Delsarte–Yudin bounds for 128 particles on the sphere S²³ with the Yukawa repulsion exp(−3r)/r

N = 128 classical particles lie on the unit sphere in ℝ²⁴, and r is the chord between two. The energy E sums exp(−3r)/r over all 8128 pairs, and E₀ is its minimum.

Bounds are rounded outwards (lower ones down, upper ones up). Gaps come from the printed bounds.

Write exp(−3r)/r as f(t), with t = x·y = 1 − r²/2. The zonal polynomials of S²³ are P₁ = t, P₂ = (24t² − 1)/23, P₃ = (26t³ − 3t)/23, P₄ = (728t⁴ − 156t² + 3)/575, … By the addition theorem, each structure factor S_k = 1 + (1/64) Σ_pairs P_k(t) is a sum of squares. For h = Σ c_k P_k,
E = 8192 c₀ − 64 h(1) + Σ_pairs (f − h) + 64 Σ_(k≥1) c_k S_k,
so E₀ ≥ 8192 c₀ − 64 h(1) if h ≤ f and c₁, c₂, … ≥ 0.

Where should h touch f? The uniform moments are ⟨t^j⟩ = 0, 1/24, 0, 1/208, … If S₁ to S_m vanished, a particle's 127 partners would have Σ t^j = 128⟨t^j⟩ − 1 = −1, 13/3, −1, −5/13, … up to j = m. Rule m, the Gauss or Radau quadrature for these sums, puts w partners at each root t of a polynomial. As f's derivatives are nonnegative, its Hermite interpolant there is an h ≤ f. Each has c_k ≥ 0, and proves E₀ ≥ 64 Σ w f. The last column is the rule's own 1 + Σ w P_(m+1)(t), which no real configuration can make negative. All entries are calculated from the unrounded t and w.
m | polynomial | t (w) | f(t) | lower bound | S_(m+1)
1 | 127t + 1 | −0.008 (127) | 0.009954 | 80.90 | −4.5
2 | (t + 1)(189t − 5) | −1 (4.25), 0.026 (122.75) | 0.001239, 0.01090 | 85.94 | −3.7
3 | 309t² + 69t − 10 | −0.323 (32.38), 0.100 (94.62) | 0.004667, 0.01332 | 90.325 | 0.95
At m = 4 the rule needs w = −2.0 at t = −1. Rule 3 has S₅ = 1.3, S₆ = 1.0, S₇ = 0.93, S₈ = 1.0, S₉ = 1.0, and nothing negative up to k = 16, so by duality those degrees add nothing.

For an explicit h of degree 3, round the nodes to −0.3, −0.3, 0.1, 0.1 (doubled where h is tangent). Calculated unrounded and shown to 7 decimals, f's divided differences are
order 0: 0.0049167, 0.0049167, 0.0133156, 0.0133156
order 1: 0.0110387, 0.0209973, 0.0371723
order 2: 0.0248963, 0.0404375
order 3: 0.0388529
h = 0.0049167 + 0.0110387(t + 0.3) + 0.0248963(t + 0.3)² + 0.0388529(t + 0.3)²(t − 0.1)
= 0.0101194 + 0.0271421t + 0.0443228t² + 0.0388529t³
= 0.0119661 + 0.0316252 P₁ + 0.042476 P₂ + 0.0343699 P₃.
Here f − h = (t + 0.3)²(t − 0.1)² f⁽⁴⁾(ξ)/24 ≥ 0, h(1) = 0.1204372 and E₀ ≥ 90.31.

The best of 117 numerical descents has, numerically, 128 inequivalent sites, with t from −0.498 to 0.234. Its verified energy gives 90.325 ≤ E₀ ≤ 90.616. Random positions average 100.329, so the correlation energy (the amount that the upper bound saves) is 9.713. Relative to the correlation energy, the gap is 100% at degree 1, 48% at 2 and 3.0% at 3.

Of the remaining gap of 0.291, Σ (f − h) supplies 85.3% (all shares are uncertified, and from unrounded values). Here the trial's pairs are assigned to the relaxed optimum's nearest shell in t:
r | partners, relaxed | partners, trial | share of gap
1.342 | 94.6 | 96.94 | 59.8%
1.627 | 32.4 | 30.06 | 25.5%
The S_k supply 14.7%. Forbidding P_k at degree 3 adds the last column to the relative gap. A 0 means zero within the solvers' tolerance.
k | c_k | relaxed S_k | trial S_k | share of gap | loss
1 | 0.0315 | 0 | 5.2×10⁻⁷ | under 0.1% | 575%
2 | 0.0423 | 0 | 0.00037 | 0.3% | 97%
3 | 0.0330 | 0 | 0.020 | 14.4% | 45%

No slack term can exceed the gap, so a ground state has every r ≥ 0.52 (by interval bounds on the last f − h; the trial's least is 1.238) and S₁ ≤ 0.291/(64c₁) ≤ 0.15, or |Σx| ≤ 4.4.